Gap of a frustration-free condensate with 3 modes

N bosons with annihilators a, b, c have the Hamiltonian H/N, where H = B₁†B₁ + B₂†B₂ + B₃†B₃ + 2B₄†B₄ and
B₁ = a² − ab
B₂ = a² − ac
B₃ = a² − bc
B₄ = b² − bc
Bound the least nonzero level Δ as N → ∞.

All bounds are rounded outwards (lower ones down, upper ones up). The percentage width comes from the printed bounds.

H is a sum of positive terms hᵢⱼ, one for each pair of particles. On monomials in the creation operators it acts by differentiation, and is an integer matrix. Two particles: H = [[6,−1,−1,0,−1], [−2,1,0,0,0], [−2,0,1,0,0], [0,0,0,4,−2], [−2,0,0,−4,3]] on a²,ab,ac,b²,bc; and H = 0 on any other pair. So a pair term has norm at most 7.511.

Upper bounds. A condensate φ on which every B vanishes has zero energy. Move one boson to an eigenvector of the weighted sum of ∇B∇Bᵀ/|φ|². That state is an eigenstate of H/N up to an error of order 1/√N, so each nonzero eigenvalue x is at least Δ. For example, by amplitudes a:b:c,
0:0:1 has [[1,0,0], [0,3,0], [0,0,0]], x(x − 1)(x − 3) = 0, so Δ ≤ 1.
1:1:1 has [[6,−3,−3], [−3,4,−1], [−3,−1,4]]/3, x(3x − 5)(x − 3) = 0, so Δ ≤ 5/3.

Lower bounds. H² sums products of pair terms that coincide (≥ 0), share one particle (T) or are disjoint (R ≥ 0). If T + tR ≥ κH for n particles and some fixed t, averaging over the n-subsets of N particles gives T + tR(n − 3)/(N − 3) ≥ κH(N − 2)/(n − 2). For large N the left side is at most H², so Δ ≥ κ/(n − 2). For n = 3, κ is the least generalized eigenvalue away from the zero mode. On the class of connected states on which H acts:
a³,a²b,a²c,ab²,abc,ac²,b³,b²c,bc²: H = [[18,−2,−2,0,−1,0,0,0,0], [−6,8,0,−2,−1,0,0,−2,0], [−6,0,8,0,−1,−2,0,0,−2], [0,−2,0,6,−2,0,0,0,0], [−6,−2,−2,−4,5,0,0,0,0], [0,0,−2,0,0,2,0,0,0], [0,0,0,0,0,0,12,−4,0], [0,−2,0,0,0,0,−12,10,−4], [0,0,−2,0,0,0,0,−4,6]], T = [[228,−36,−36,4,−10,4,0,4,4], [−108,38,10,−10,2,0,12,−18,8], [−108,10,38,4,−2,−6,0,4,−10], [12,−10,4,18,−8,0,0,0,0], [−60,4,−4,−16,18,0,0,0,0], [12,0,−6,0,0,2,0,0,0], [0,4,0,0,0,0,120,−60,16], [12,−18,4,0,0,0,−180,106,−36], [12,8,−10,0,0,0,48,−36,18]], 115κ⁸ − 4255κ⁷ + 58082κ⁶ − 370218κ⁵ + 1203955κ⁴ − 1993479κ³ + 1487664κ² − 268464κ − 102392 = 0, κ = −0.1730
That proves nothing.

Lower bounds on Δ as n grows. Knabe's version uses only the n-particle gap ε and the pair term's norm, and the other columns are κ/(n − 2):
n | largest matrix | gap ε of H ≥ | Knabe (ε − 7.511)/(n − 2) | t = 0 | t = 1 | t = 100 | seconds
3 | 9 | 1.58 | none | fails (≈ −0.17) | fails (≈ −0.17) | fails (≈ −0.17) | 0.01
4 | 14 | 2.172 | none | fails (≈ −0.044) | 0.0743 | 0.816 | 0.02
5 | 20 | 2.796 | none | 0.0381 | 0.227 | 0.933 | 0.02
7 | 35 | 4.25 | none | 0.135 | 0.422 | 0.983 | 0.02
10 | 65 | 6.922 | none | 0.207 | 0.605 | 0.9934 | 0.04
15 | 135 | 11.9 | 0.337 | 0.258 | 0.747 | 0.9964 | 0.09
25 | 350 | 21.93 | 0.626 | 0.296 | 0.845 | 0.9980 | 0.6

So 0.9980 ≤ Δ ≤ 1, a width of 0.20% of the upper bound. A worst state (uncertified) at n = 25, t = 100 has mean composition 4:≈0:96%, against 0:0:100% for the best condensate above.